Free energy of the spin-½ XY ferromagnet in a field on the square lattice with axial second neighbours at T = 4

The infinite square lattice with axial second neighbours has a site at each integer (x,y). Bonds join sites that differ by (1,0), (0,1) or (2,0). Each site has Pauli matrices X, Y, Z, and H is the sum of −XᵢXⱼ − YᵢYⱼ over bonds and −Zᵢ over sites. Bound f = −T ln tr e^(−H/T) per site.

Bounds are rounded outwards (lower ones down, upper ones up). Gaps and their scale Δ come from the printed numbers, and Δ is rounded up.

Cover the lattice with copies of a tile of N sites. The product of their Gibbs states gives Nf ≤ −T ln tr e^(−H_tile/T) + ⟨cut bonds⟩ (Gibbs–Bogoliubov). For a lower bound, put bonds related by H's symmetries in one class, and divide each coupling in the tile by the share of its class that the tiles keep. H is then the mean of that tiling's symmetric images, and as f is concave in H, Nf is at least the scaled tile's free energy.

The tile 1 = (0,0), 2 = (0,1), repeated by (1,0) and (0,2), has these levels, with Sᶻ = ΣZᵢ/2.
Sᶻ = 0: on ↑↓, ↓↑, [0, −2; −2, 0] gives −2, 2
Sᶻ = ±1: 0
These are without the field, which adds −2 Sᶻ.
The trace is 2e^(1/2) + 2e^(−1/2) ≈ 4.5105, and the cut bonds average zero, so f ≤ −3.0128. It lacks a class of bond, and so gives no lower bound.

The tile 1 = (−1,0), 2 = (0,0), 3 = (1,0), repeated by (3,0) and (0,1), has these levels.
Sᶻ = ±1/2: on ↑↑↓, ↑↓↑, ↓↑↑, [0, −2, −2; −2, 0, −2; −2, −2, 0] gives −4, 2 (×2)
Sᶻ = ±3/2: 0
These are without the field, which adds −2 Sᶻ.
The trace is e^(5/4) + 2e^(3/4) + 2e^(−1/4) + 3e^(−3/4) ≈ 10.699, so f ≤ −3.1602.

The tile 1 = (−2,0), 2 = (−1,0), 3 = (0,0), 4 = (1,0), repeated by (4,0) and (0,1), has these levels.
Sᶻ = 0: on ↑↑↓↓, ↑↓↑↓, ↑↓↓↑, ↓↑↑↓, ↓↑↓↑, ↓↓↑↑, [0, −2, −2, −2, 0, 0; −2, 0, −2, −2, 0, 0; −2, −2, 0, 0, −2, −2; −2, −2, 0, 0, −2, −2; 0, 0, −2, −2, 0, −2; 0, 0, −2, −2, −2, 0] gives −1 − √33, −2, 0, 2 (×2), −1 + √33
Sᶻ = ±1: on ↑↑↑↓, ↑↑↓↑, ↑↓↑↑, ↓↑↑↑, [0, −2, −2, 0; −2, 0, −2, −2; −2, −2, 0, −2; 0, −2, −2, 0] gives −1 − √17, 0, 2, −1 + √17
Sᶻ = ±2: 0
These are without the field, which adds −2 Sᶻ.
The trace is e^(1.78) + e^(1.69) + e^(1) + e^(0.78) + 2e^(1/2) + … ≈ 25.426, so f ≤ −3.2357.

The tile 1 = (−2,0), 2 = (−1,0), 3 = (0,0), 4 = (1,0), 5 = (2,0), repeated by (5,0) and (0,1), has these levels.
Sᶻ = ±1/2: −8.622, −4.290, −2.417, −1.048, −0.523, 1.452, 2, 3.528, 4.582, 5.338
Sᶻ = ±3/2: on ↑↑↑↑↓, ↑↑↑↓↑, ↑↑↓↑↑, ↑↓↑↑↑, ↓↑↑↑↑, [0, −2, −2, 0, 0; −2, 0, −2, −2, 0; −2, −2, 0, −2, −2; 0, −2, −2, 0, −2; 0, 0, −2, −2, 0] gives −5.871, 1 − √5, 0.925, 2.946, 1 + √5
Sᶻ = ±5/2: 0
These are without the field, which adds −2 Sᶻ.
With them unrounded, the trace is e^(2.41) + e^(2.22) + e^(1.91) + e^(1.32) + e^(5/4) + … ≈ 60.37, so f ≤ −3.2803.

These are the bounds from the most compact tiles found, with times that leave out that search.
N | bonds kept | f ≥ | f ≤ | time
2 | 1 of 6 | – | −3.0128 | <0.01 s
3 | 3 of 9 | – | −3.1602 | <0.01 s
4 | 5 of 12 | – | −3.2357 | <0.01 s
5 | 7 of 15 | – | −3.2803 | <0.01 s
6 | 9 of 18 | −4.5064 | −3.2847 | 0.01 s
7 | 11 of 21 | −4.4191 | −3.3094 | 0.02 s
8 | 14 of 24 | −4.3067 | −3.3642 | 0.03 s
9 | 16 of 27 | −4.2893 | −3.3742 | 0.05 s
10 | 19 of 30 | −4.2174 | −3.4116 | 0.1 s
11 | 21 of 33 | −4.2207 | −3.4155 | 0.7 s
12 | 24 of 36 | −4.1680 | −3.4434 | 2 s

Now order the sites by y, then x. Give each a shield, a few earlier sites, and let h be its bonds to earlier sites plus its field. By strong subadditivity, f is at least the mean over sites of ⟨h⟩ − T[S(site and shield) − S(shield)]. Each term alone is at least −T ln λmax(R), where R is e^(−h/T) traced over the site.
(0,0) has the earlier neighbours (−1,0), (−2,0), (0,−1), and R has eigenvalues 2.181 (×2), 2.202 (×2), 2.433, 2.499, 3.003, 3.026. Its shield then grows by (2,−1), (1,−1), (3,−1).
So −4 ln(3.026) gives f ≥ −4.43. The Markov entropy decomposition instead minimizes that mean over density matrices that agree wherever their images under H's symmetries overlap, with shields grown to k sites. Its gap to the best tiling's f ≤ −3.4434 is given relative to Δ = 1.07, the most that the best lower bound lets f lie below −T ln 2.
k | unknown averages | f ≥ | gap/Δ | time
3 | 37 | −4.0822 | 60% | 0.1 s
4 | 130 | −3.9879 | 51% | 0.3 s
5 | 286 | −3.8754 | 40% | 1 s
6 | 1624 | −3.8381 | 37% | 28 s

These are some uncertified averages in the density matrices that attain those bounds, with a dash where none of them holds the sites.
average | k = 3 | k = 4 | k = 6
⟨XX⟩ on (0,0), (1,0) | 0.406 | 0.395 | 0.379
⟨XX⟩ on (0,0), (0,1) | 0.403 | 0.379 | 0.334
⟨XX⟩ on (0,0), (2,0) | 0.376 | 0.353 | 0.364
⟨Z⟩ on (0,0) | 0.149 | 0.153 | 0.157
⟨XX⟩ on (0,0), (2,−1) | 0.501 | 0.312 | 0.294
⟨XX⟩ on (−1,0), (0,−1) | 0.525 | 0.542 | 0.271
⟨XX⟩ on (−1,0), (2,−1) | – | 0.408 | 0.308
⟨XX⟩ on (−2,0), (2,−1) | – | 0.502 | 0.422

For comparison, the high-temperature series −T ln 2 − (7/2)T⁻¹ − 2T⁻² + (31/12)T⁻³ is no bound. It is set beside the bounds on f here.
T | k = 4 ≥ | tiles ≤ | series
16 | −11.377 | −11.251 | −11.316
8 | −6.137 | −5.874 | −6.009
4 | −3.988 | −3.443 | −3.732
2 | −3.514 | −2.629 | −3.313
1 | −3.553 | −2.458 | −3.610